Stretching zero-point energy of propen-2-ol

Consider the 9 bonds of propen-2-ol (SMILES C=C(C)O), with the dihedral C(also bonded to H and H)–C–O–H near 0°, leaving out all other motion: 1 is C–C (1.343 Å, a = 1.85 Å⁻¹); 2 is C–C (1.499 Å, a = 1.76 Å⁻¹); 3 is C–O (1.362 Å, a = 2.07 Å⁻¹); 4 is C–H (1.094 Å, a = 1.92 Å⁻¹); 5 is C–H (1.090 Å, a = 1.91 Å⁻¹); 6 and 7 are C–H (1.103 Å, a = 1.94 Å⁻¹); 8 is C–H (1.098 Å, a = 1.92 Å⁻¹); 9 is O–H (0.967 Å, a = 2.34 Å⁻¹). With Δrᵢ a bond's extension and aᵢ its Morse parameter, let xᵢ = aᵢΔrᵢ ∈ ℝ, pᵢ = −i∂/∂xᵢ and yᵢ = 1 − exp(−xᵢ). Wilson's kinetic matrix and B3LYP/def2-SVP force constants, rounded and without couplings under 0.4%, give symmetric matrices g and f. In cm⁻¹, H = p·gp + y·fy, with

p·gp = 9.62p₁² + 8.7p₂² + 10.5p₃² + 66.8(p₄² + p₈²) + 66.1p₅² + 68.2(p₆² + p₇²) + 97.4p₉² − 5.3p₁p₂ − 6p₁p₃ − 5.2p₁p₄ − 5.1p₁p₅ − 3.7p₂p₃ − 3.3(p₂p₆ + p₂p₇ + p₃p₉) − 3.5p₂p₈ − 4.8p₄p₅ − 3.1p₆p₇ − 3.4(p₆p₈ + p₇p₈),
y·fy = 70100y₁² + 40300y₂² + 38800y₃² + 37900y₄² + 39500y₅² + 35100(y₆² + y₇²) + 37100y₈² + 37500y₉² + 4100y₁y₂ + 7900y₁y₃ + 790y₁y₄ − 450y₁y₉ + 5100y₂y₃ + 1300(y₂y₆ + y₂y₇) + 440y₃y₄ + 650y₃y₉ + 460y₆y₇.

Bound its lowest eigenvalue E. All claims are about this model, not about experiment.

Bounds, including any figure marked "at least", are rounded outwards (lower ones down, upper ones up); within lower bounds, ε and d·η/2 are rounded up, and the bonds' energies down. The percentages below come from the printed numbers.

Uncoupled, each bond would be a Morse oscillator with energy √(gᵢᵢfᵢᵢ) − gᵢᵢ/4, in all 818.790 + 589.948 + 635.654 + 1574.438 + 1599.318 + 2·1530.147 + 1557.555 + 1886.801 = 11722.798. Since |2gᵢⱼpᵢpⱼ| ≤ ε(gᵢᵢpᵢ² + gⱼⱼpⱼ²) for ε = |gᵢⱼ|/√(gᵢᵢgⱼⱼ), and likewise for f, paying for the cross terms leaves the shares (0.206, 0.307, 0.455, 0.86, 0.861, 0.883, 0.883, 0.875, 0.948) of the gᵢᵢ and (0.872, 0.86, 0.844, 0.986, 1, 0.975, 0.975, 1, 0.986) of the fᵢᵢ. So E ≥ 347.55 + 303.58 + 394.34 + 1450.83 + 1485.11 + 2·1420.52 + 1457.96 + 1824.64 = 10105.05, and with one quantum in bond 2 the next level is at least 10708.21.

Completing a square with any vector field F(x) gives p·gp ≥ div F − F·g⁻¹F. Take F = N(y − η) for a matrix N with diagonal d, so that div F = Σdᵢ(1 − yᵢ), and put η = f⁻¹d/2. What remains is a quadratic form, and

E ≥ tr N − d·η/2 whenever f − Nᵀg⁻¹N ⪰ 0.

For N = diag(459.5, 328.1, 419.5, 1484, 1503.9, 1471.6, 1471.6, 1482.1, 1874.7) that matrix has the pivots 41300, 24200, 17000, 3870, 2700, 2810, 2440, 1080, 7.41, and E ≥ 10495 − 99.70. The choice N = √(gf) makes the matrix vanish. Its trace is half the sum of the harmonic frequencies 948.3, 1301.0, 1690.6, 3040.0, 3119.1, 3153.5, 3177.4, 3270.2, 3822.3, which before their rounding is at least 11761.24. It has d = (795.11, 569.04, 615.38, 1589.67, 1614.55, 1546.45, 1546.45, 1573.66, 1910.93) and η = (0.00509, 0.00567, 0.00671, 0.0209, 0.0204, 0.0218, 0.0218, 0.0212, 0.0255), whose unrounded values give d·η/2 ≤ 113.49.

From above, take the product of exp(−bᵢ(1 − mᵢ)xᵢ + bᵢyᵢ), with b = (85.36, 68.06, 60.79, 23.82, 24.45, 22.69, 22.69, 23.57, 19.62) and means ⟨y⟩ = m = (0.00526, 0.00594, 0.00697, 0.0209, 0.0205, 0.0218, 0.0218, 0.0212, 0.0255). Its energy is 5805.52 (kinetic) + 5804.63 (variances) + 114.21 (m·fm). Ritz's method multiplies it by polynomials in y. Each distance below is to the best opposite bound, 11647.75 or 11648.03, relative to the anharmonic correction 113.49.

method | bound | distance | time
N diagonal | ≥ 10395.30 | 1100% | 30 ms
N on bonds that meet (35 entries) | ≥ 11635.1 | 11% | 100 ms
N full (81 entries) | ≥ 11647.75 | 0.25% | 60 ms
degree 0 (1 function) | ≤ 11724.4 | 68% | 50 ms
degree 2 (55 functions) | ≤ 11653.1 | 4.7% | 60 ms
degree 4 (715 functions) | ≤ 11648.38 | 0.56% | 100 ms
degree 6 (5005 functions) | ≤ 11648.03 | 0.25% | 500 ms

Temple's inequality cannot start, since 10708.21 is 940 below the trial energy. So 11647.75 ≤ E ≤ 11648.03 for propen-2-ol, and the uncoupled value is too high by at least 74.

Forcing some entries of N to zero, and maximizing its trace again, shows what the 5 kinds of pair with the largest |NᵢⱼNⱼᵢ| are worth; the loss is the fall in the lower bound. Couplings are relative to the geometric mean of the diagonal, and the correlation of the y's is the Ritz state's.

pairs | bonds | in g | in f | correlation | loss
(1,2) | C–C, C–C | −0.290 | 0.039 | −0.171 | 190
(1,3) | C–C, C–O | −0.298 | 0.076 | −0.194 | 180
(1,5) | C–C, C–H | −0.101 | 0 | −0.049 | 89
(2,3) | C–C, C–O | −0.194 | 0.064 | −0.144 | 100
(1,4) | C–C, C–H | −0.103 | 0.008 | −0.053 | 82

For other masses, recalculate the full N, and the Ritz value at degree 6 with b and m adapted to the new g. A deuteron on bond 4 makes g₄₄ = 35.99 and 11229.46 ≤ E ≤ 11229.74. A deuteron on bond 5 makes g₅₅ = 35.61 and 11222.94 ≤ E ≤ 11223.23. A deuteron on bond 6 makes g₆₆ = 36.75 and 11242.83 ≤ E ≤ 11243.11. A deuteron on bond 8 makes g₈₈ = 35.99 and 11235.46 ≤ E ≤ 11235.74. A deuteron on bond 9 makes g₉₉ = 51.64 and 11139.04 ≤ E ≤ 11139.32. In this model deuterium therefore prefers bond 9 (O–H), by at least 83 cm⁻¹.

Gaps and ratios use the printed bounds unless stated. Intermediate decimals and uncertified values are each rounded from full precision. The final lower bound is that of the full N, kept to eight decimals.